Glauber dynamics of a lattice gas on the diamond lattice

Every site of the diamond lattice (each site has 4 neighbours) has a particle (●) or none (○). A configuration's weight has a factor 1/3 per bond with both ends occupied and 3/2 per particle. At rate 1 each site is redrawn given the rest. Bound the generator's least nonzero decay rate Δ, for all large periodic systems whose sides are multiples of 6 cells.

All bounds and ranges are rounded outwards (lower limits down, upper ones up). The percentage width comes from the printed bounds.

Dobrushin's bound. A one-site difference between two coupled copies heals at rate 1. It spreads to a neighbour no faster than its influence, the total variation by which it changes that neighbour's law. So Δ ≥ 1 − Σ influence. Throughout, outside neighbours are treated as independent, even if shared or adjacent, which only adds cases. A site's law, as one neighbour (the partner) changes, with one row for each value of its odds:
other neighbours | odds ●:○ without the partner | P(●) if the partner is ●, ○ | influence
●●● | 1:18 | 1/55, 1/19 | 36/1045
●●○ | 1:6 | 1/19, 1/7 | 12/133
●○○ | 1:2 | 1/7, 1/3 | 4/21
○○○ | 3:2 | 1/3, 3/5 | 4/15
Here 1 − (4·4/15) is −1/15, so it fails.

Pairs. Minus the generator is a sum H of projectors hₓ = 1 − (conditional average over site x), which commute unless adjacent, so H² ≥ H + Σ{h,h′} over bonds. Also {h,h′} ≥ −c(h + h′), with c the two sites' maximal correlation given the rest. The largest distinct values:
their odds without each other | joint weights | c²
3:2, 3:2 | [[3,6], [6,4]] | 24²/(9·10·9·10) = 16/225
So the largest c equals the largest influence, and this gains nothing on Dobrushin.

The coefficient of h may depend on the other sites, which h leaves alone. An exact check shows {h,h′} + ah + a′h′ ≥ 0 with these a, listed by the site's odds without its partner, for partner ●, ○:
1:18 → 0.206, 0.032; 3:2 → 0.341, 0.206; 1:6 → 0.264, 0.08; 1:2 → 0.332, 0.161
Over its bonds, a site's a add up to 4·0.206 = 0.824 amid ●●●●; 0.032 + 3·0.264 = 0.824 amid ●●●○; 2·0.08 + 2·0.332 = 0.824 amid ●●○○; 0.341 + 3·0.161 = 0.824 amid ●○○○; 4·0.206 = 0.824 amid ○○○○. The largest possible sum is 0.824, so Δ ≥ 0.176.

Clusters. A semidefinite program shares the products in H² among the bonds and the connected sets of k sites, so that each set's Σb{h,h′} + Σah is ≥ 0 for every boundary. Then Δ ≥ 1 − Σa, summed over the sets that contain a site.
k | shapes | boundary cases | Δ ≥ (each a constant) | Δ ≥ (each a depends on the neighbours) | unknowns in the latter | seconds
2 | 1 | 10 | fails (≈ −0.067) | 0.178 | 8 | 0.01
3 | 1 | 40 | 0.0135 | 0.199 | 27 | 0.05
4 | 2 | 128 | 0.125 | 0.215 | 50 | 0.6
5 | 3 | 519 | 0.214 | 0.230 | 105 | 21
Without the positive products of non-neighbours, k = 5 gives 0.198.

Upper bound. Δ ≤ ⟨H²⟩/⟨H⟩ for any test function. Take Σεₓuₓ, with u = 1, 0 on ●, ○ and ε alternating in sign. With dₓ = hₓuₓ, the ratio is 1 + 2Σ_bonds Re(ε*ε′)⟨dd′⟩/Σ_sites |ε|²⟨d²⟩. Each average lies between its extremes over all boundary conditions of a surrounding patch:
patch | ⟨d²⟩ | ⟨dd′⟩ | Δ ≤
8 sites (0.01 s) | 0.116 to 0.234 | 0.0177 to 0.0581 | 0.698
10 sites (0.01 s) | 0.117 to 0.231 | 0.0179 to 0.0569 | 0.691
14 sites (0.02 s) | 0.12 to 0.221 | 0.0189 to 0.0534 | 0.658
20 sites (0.5 s) | 0.126 to 0.211 | 0.0201 to 0.0477 | 0.619
Per cell, the last is 1 + (−8·0.0201)/(2·0.211). So 0.230 ≤ Δ ≤ 0.619, a width of 63% of the upper bound.